Bottom of the lowest band, from local energies, in a tetragonal lattice with space group P4₂/mmc

A particle in the infinite continuum has H = −∇² + V, where

V = −0.4 C₁ − 0.6 C₂
C₁ = cos x + cos y
C₂ = cos x cos z − cos y cos z

The coordinates are the phases bᵢ·r of the cell's reciprocal basis, so ∇² = ∂x² + ∂y² + 0.25∂z², with energies in units of ħ²b₁²/2m. Reciprocal vectors G = (h, j, l) have integer entries, and |G|² = h² + j² + 0.25l². Bound the least energy E₀, which is measured from V's mean.

Bounds are rounded outwards (lower ones down, upper ones up). Percentages come from the printed numbers.

Term by term V ≥ −(0.4×2 + 0.6×2) = −2, and subdividing the cell proves V ≥ v = −1.21. To improve on E₀ ≥ −1.21, write H = (∇ + ∇S)†·(∇ + ∇S) + ε, with S real and periodic. Here ε = V + ∇²S − |∇S|² is the local energy of exp(−S). The first term is nonnegative and annihilates exp(−S), so min ε ≤ E₀ ≤ max ε (Barta).

Build S from C₁ and C₂. Each symmetrized wave C below has −∇²C = tC, so its coefficient in ∇Cᵢ·∇Cⱼ is that in CᵢCⱼ times (tᵢ + tⱼ − t)/2.

wave | t | size at most
C₁ | 1 | 2
C₂ | 1.25 | 2
C₃ = cos 2z | 1 | 1
C₄ = cos x cos y | 2 | 1
C₅ = cos x cos y cos 2z | 3 | 1
C₆ = cos 2x + cos 2y | 4 | 2
C₇ = cos 2x cos z − cos 2y cos z | 4.25 | 2
C₈ = cos 2x cos 2z + cos 2y cos 2z | 5 | 2

C₁² = 1 + 2 C₄ + (1/2) C₆, so |∇C₁|² = 1 − (1/2) C₆
C₁C₂ = (1/2) C₇, so ∇C₁·∇C₂ = −(1/2) C₇
C₂² = 1/2 + (1/2) C₃ − C₄ − C₅ + (1/4) C₆ + (1/4) C₈, so |∇C₂|² = 5/8 + (3/8) C₃ − (1/4) C₄ + (1/4) C₅ − (3/16) C₆ − (5/16) C₈

For S = s₁C₁ + s₂C₂, ε has mean −s₁² − 0.625 s₂², and its terms include C₁ times −0.4 − s₁ and C₂ times −0.6 − 1.25 s₂.

The coefficients −0.4 and −0.48 would make ∇²S cancel V. Tuned for a term-by-term estimate, S = −0.31 C₁ − 0.38 C₂ gives
ε = −0.18635 − 0.09 C₁ − 0.125 C₂ − 0.05415 C₃ + 0.0361 C₄ − 0.0361 C₅ + 0.075125 C₆ + 0.1178 C₇ + 0.045125 C₈.
The waves add up to at most 1.0325 in size, so E₀ ≥ −1.219, which is no better than v.

Tuned for the true minimum, S = −0.22 C₁ − 0.33 C₂ gives
ε = −0.1164625 − 0.18 C₁ − 0.1875 C₂ − 0.0408375 C₃ + 0.027225 C₄ − 0.027225 C₅ + 0.04461875 C₆ + 0.0726 C₇ + 0.03403125 C₈.
Subdivision proves −0.428 ≤ ε ≤ 0.38 everywhere.

Since min ε is concave in S, it can be maximized numerically, and then proved by subdivision. The listed waves join S in order of their terms' sizes in the last ε above. The shortfall is measured from the upper end of −0.26272 ≤ E₀ ≤ −0.26271, which Ritz's method and a Schur complement give in 801 fully symmetric functions (the ground state is positive, so it has that symmetry).

waves in S | rounded coefficients of C₁, C₂ | E₀ ≥ | relative shortfall | time
C₁ and C₂ | −0.22, −0.33 | −0.428 | 63% | 74 ms
+ C₆, C₇ | −0.29, −0.39 | −0.356 | 36% | 0.3 s
+ C₃, C₄, C₅, C₈ | −0.30, −0.40 | −0.301 | 15% | 4.8 s
+ 8 more from the previous row's ε | −0.34, −0.44 | −0.278 | 5.8% | 0.8 s
+ 16 more from the previous row's ε | −0.35, −0.45 | −0.2667 | 1.5% | 1.4 s

Add one wave to C₁ and C₂ and optimize again. C₃ with a rounded coefficient of −0.085 gives E₀ ≥ −0.368 (removing 36% of the shortfall), C₆ with 0.0018 gives −0.417 (6.7%) and C₈ with 0.0014 gives −0.417 (6.7%). C₄, C₅ and C₇ each remove little or nothing.

Second-order perturbation theory gives −0.4²×1/1 − 0.6²×(1/2)/1.25 ≈ −0.3040, which is provably too low, by about 16% of |E₀|.